The best order of 6 unequal line charges on a ring

6 classical particles move on a circle of radius 1: 3 of kind A (charge q = 2), 1 of kind B (charge q = 3) and 2 of kind C (charge q = 4). A pair at chord distance r adds −qq′ ln r. Find the order in the ground state, and enclose its energy E₀.

Bounds, including the cost of other orders, are rounded outwards (lower ones down, upper ones up), and the closest rival's energy down and its slack up. Percentages come from the printed bounds.

Clusters first. Each pair is best off diametrically opposite, which gives AA 3 × (−2.7726), AB 3 × (−4.1589), AC 6 × (−5.5452), BC 2 × (−8.3178), CC 1 × (−11.0904). So E₀ ≥ −81.80. The sum of a triple's three such pair energies has the minimum (certified as below) AAA −6.592 (×1), AAB −8.859 (×3), AAC −11.229 (×6), ABC −14.535 (×6), ACC −17.995 (×3), BCC −22.065 (×1). Each pair lies in 4 triples, and dividing the total by 4 gives E₀ ≥ −65.96. The 15 clusters of 4, divided by 6, give −56.10. The 6 clusters of 5, divided by 4, give −49.20.

In a fixed cyclic order a pair's angle θ stays between 0 and 2π, and with r = 2 sin(θ/2) its energy has a second derivative of at least (1/4)qq′. Under shifts δ with Σqδ = 0, the pairs' Taylor terms ½ × (1/4)qq′(δ − δ′)² add up to (17/8)Σqδ², as Σq = 17. So trial angles with net torques G (per radian) bound their whole order by E ≥ E_trial − Σ (2/17)G²/q. Take ABACAC at 0, 54, 109, 171, 234, 297 degrees. For each later particle, a row gives the distance, the pair energy and the torque on that particle, each calculated from the angles.
A₁ | 0.908, 0.57919, 5.888 | 1.628, −1.94998, 1.427 | 1.994, −5.52048, 0.315 | 1.782, −2.31097, −1.019 | 1.045, −0.35211, −6.527
B₂ | 0.923, 0.47752, 5.763 | 1.705, −6.40475, 3.677 | 2, −4.15888, 0 | 1.705, −6.40475, −3.677
A₃ | 1.03, −0.23706, 6.657 | 1.774, −2.293, 1.041 | 1.995, −5.52567, −0.28
C₄ | 1.045, −0.35211, 6.527 | 1.782, −9.2439, 4.076
A₅ | 1.045, −0.35211, 6.527
particle | G | slack
A₁ | −0.084 | 0.00042
B₂ | 0.125 | 0.00061
A₃ | −0.228 | 0.0031
C₄ | 0.046 | 6.2×10⁻⁵
A₅ | 0.022 | 2.8×10⁻⁵
C₆ | 0.119 | 0.00042
The rows' pair energies sum to −9.55435 − 16.49086 − 8.05573 − 9.59601 − 0.35211. The minimum for ABACAC is therefore in [−44.0537, −44.0490].

trial for ABACAC | lower | upper | gap/(Σ_pairs qq′)
equal spacing | −44.25 | −43.81 | 0.37%
equilibrium rounded to 5° | −44.12 | −44.00 | 0.10%
equilibrium rounded to 1° | −44.0537 | −44.0490 | 0.0040%
equilibrium rounded to 0.1° | −44.050826 | −44.050774 | 4.4×10⁻⁵%
Here Σ_pairs qq′ = 118. Measured from the final upper bound, the cluster bounds leave 32%, 19%, 10% and 4.4%.

The closest rival, AACABC, taken at 0, 45.5, 107.8, 170.4, 225.2, 297.6, has the torques −0.001, 0.012, −0.006, 0.017, −0.003, −0.019, so it can't go below its energy less its slack, −44.0331 − 0.0001 = −44.0332. Certifying all 6 orders (up to rotation and reflection) at their equilibria, in interval arithmetic, took under 0.01 s.
rank | order | spacings, each to the nearest degree | E, at least
1 | ABACAC | 54, 54, 63, 63, 63, 63 | −44.050793
2 | AACABC | 46, 62, 63, 55, 72, 62 | −44.0331
3 | AABCAC | 45, 54, 72, 63, 63, 62 | −44.0261
4 | AAACBC | 45, 45, 62, 73, 73, 62 | −43.9963
5 | AABACC | 45, 53, 54, 63, 82, 63 | −43.9950
6 | AAABCC | 45, 44, 54, 73, 82, 62 | −43.9626
The first equilibrium's energy is at most −44.050792. So −44.050793 ≤ E₀ ≤ −44.050792, and the ground state is ABACAC. Any inequivalent order costs at least 0.017 more, about 0.014% of Σ_pairs qq′.